Ground-state energy in 24 dimensions of matter with the Riesz repulsion 1/r³²

Identical classical particles lie in 24 dimensions at mean density 1, with the pair energy v(r) = 1/r³². Bound e₀, the infimum of the energy per particle e over all periodic configurations, with any cell and any number of particles in it.

Bounds are rounded outwards (lower ones down, upper ones up). Gaps come from the printed bounds.

The potential is a mixture of Gaussians, v = ∫ exp(−τr²) dμ with dμ = τ¹⁵ dτ/Γ(16). Each is positive and has a positive transform, so it contributes at least the larger of 0 and [(π/τ)¹² − 1]/2. So split v at τ = π into the narrow part s = Γ(16, πr²)/(Γ(16) r³²) and the wide part w, with ŵ(k) = ∫₀^π (π/τ)¹² exp(−π²k²/τ) dμ. Poisson summation gives
e = b + ½ Σ n s(r) + ½ Σ m ŵ(k),
where n is the mean number of partners at distance r, m ≥ 0 is the Bragg intensity at |k| > 0 (1 for each reciprocal vector of a lattice), and transforms use exp(−2πik·x). Both sums are nonnegative, as in Onsager's argument, so e₀ ≥ b = [ŵ(0) − w(0)]/2 ≈ (0.0000172123 − 0.0000043031)/2, which rounds down to 0.0000064546.

Crystals, with both sums taken over all shells and their tails bounded:
crystal | first two r (n) | ½ Σ n s | first two k (m) | ½ Σ m ŵ | e, at most
Leech | 2 (196560), 2.449 (1.68×10⁷) | 0.0000190034 | 2 (196560), 2.449 (1.68×10⁷) | 0.0000015284 | 0.000026987
D₂₄⁺ | 1.414 (1104), 2 (170064) | 0.008432476 | 1.414 (1104), 2 (170064) | 0.000007870 | 0.008446801
D₂₄ | 1.374 (1104), 1.943 (170064) | 0.021258525 | 1.029 (48), 1.456 (1104) | 0.000014441 | 0.021279421
D₂₄* | 1.029 (48), 1.456 (1104) | 9.527817244 | 1.374 (1104), 1.943 (170064) | 0.000012355 | 9.527836054
ℤ²⁴ | 1 (48), 1.414 (1104) | 24.008611088 | 1 (48), 1.414 (1104) | 0.000020752 | 24.008638295

The sums can't both be small. For any radial Schwartz function g, Σ n g(r) − Σ m ĝ(k) = ĝ(0) − g(0), so g ≤ s and ĝ ≥ −ŵ give Cohn and Kumar's bound e₀ ≥ b + [ĝ(0) − g(0)]/2. One shell, the same in r and k, satisfies this identity for every cubic in x = πr² times e⁻ˣ if x² − 21x + 91 = 0 and n = m = eˣ/((1/6)x − 1). The larger root is x = 14.89, so r = 2.1769 and n = 1972000. A cubic can thus gain at most (1972000/2)(8.962×10⁻¹² + 1.199×10⁻¹²), which rounds up to 1.01×10⁻⁵. With x = πr² and y = πk², the transform takes x, x², x³ times e⁻ˣ to 12 − y, 156 − 26y + y², 2184 − 546y + 42y² − y³ times e⁻ʸ. So
g = (7.26×10⁻⁶ + (4.03×10⁻⁷)x + (6.76×10⁻⁷)x² − (4.15×10⁻⁸)x³) e⁻ˣ has
ĝ = (2.6916×10⁻⁵ + (4.68×10⁻⁶)y − (1.067×10⁻⁶)y² + (4.15×10⁻⁸)y³) e⁻ʸ.
Interval arithmetic proves both inequalities for this pair, which gains 9.828×10⁻⁶: e₀ ≥ 0.000016.

Optimized polynomials, verified in the same way. Gaps are relative to the upper bound. The shells (uncertified) are the first with a weight over 0.001 in the relaxed optimum, the cheapest n, m ≥ 0 that obey Poisson's formula to that degree. No configuration need have them.
degree | r (n) | k (m) | lower bound | gap | seconds
3 | 2.177 (1.97×10⁶) | 2.177 (1.97×10⁶) | 0.0000164 | 39% | 0.1
7 | 2.073 (5.25×10⁵), 2.66 (1.71×10⁸) | 2.073 (5.25×10⁵), 2.66 (1.71×10⁸) | 0.00002189 | 19% | 0.1
11 | 2.033 (3.07×10⁵), 2.543 (4.85×10⁷) | 2.032 (3.07×10⁵), 2.543 (4.85×10⁷) | 0.00002458 | 8.9% | 0.1
19 | 2.007 (216714), 2.471 (2.15×10⁷) | 2.007 (216714), 2.471 (2.15×10⁷) | 0.000026419 | 2.1% | 0.2
Degree 31 gave no better verified bound. So 0.000026419 ≤ e₀ ≤ 0.000026987. Cohn, Kumar, Miller, Radchenko and Viazovska proved the Leech lattice optimal for every Gaussian, so it is the true ground state here.

On the Leech crystal, the slack n (s − g)/2 or m (ŵ + ĝ)/2 of the last g is shared as 3.1% at r = 2, 5.3% at r = 2.449, 10.4% at r = 2.828, 1.2% at k = 2, 3.7% at k = 2.449, 8.6% at k = 2.828 and 67.7% farther out.

With the g of degree 19, Σ n (s − g) is at most twice the gap of 5.68×10⁻⁷ in any configuration at least as good as the best crystal here. For r ≤ 1.6, s − g ≥ 2.5×10⁻⁷, so a particle averages at most 4.6 partners there, where an ideal gas has 153. For r ≤ 1.8, s − g ≥ 3×10⁻⁹, so a particle averages at most 379 partners there, where an ideal gas has 2600.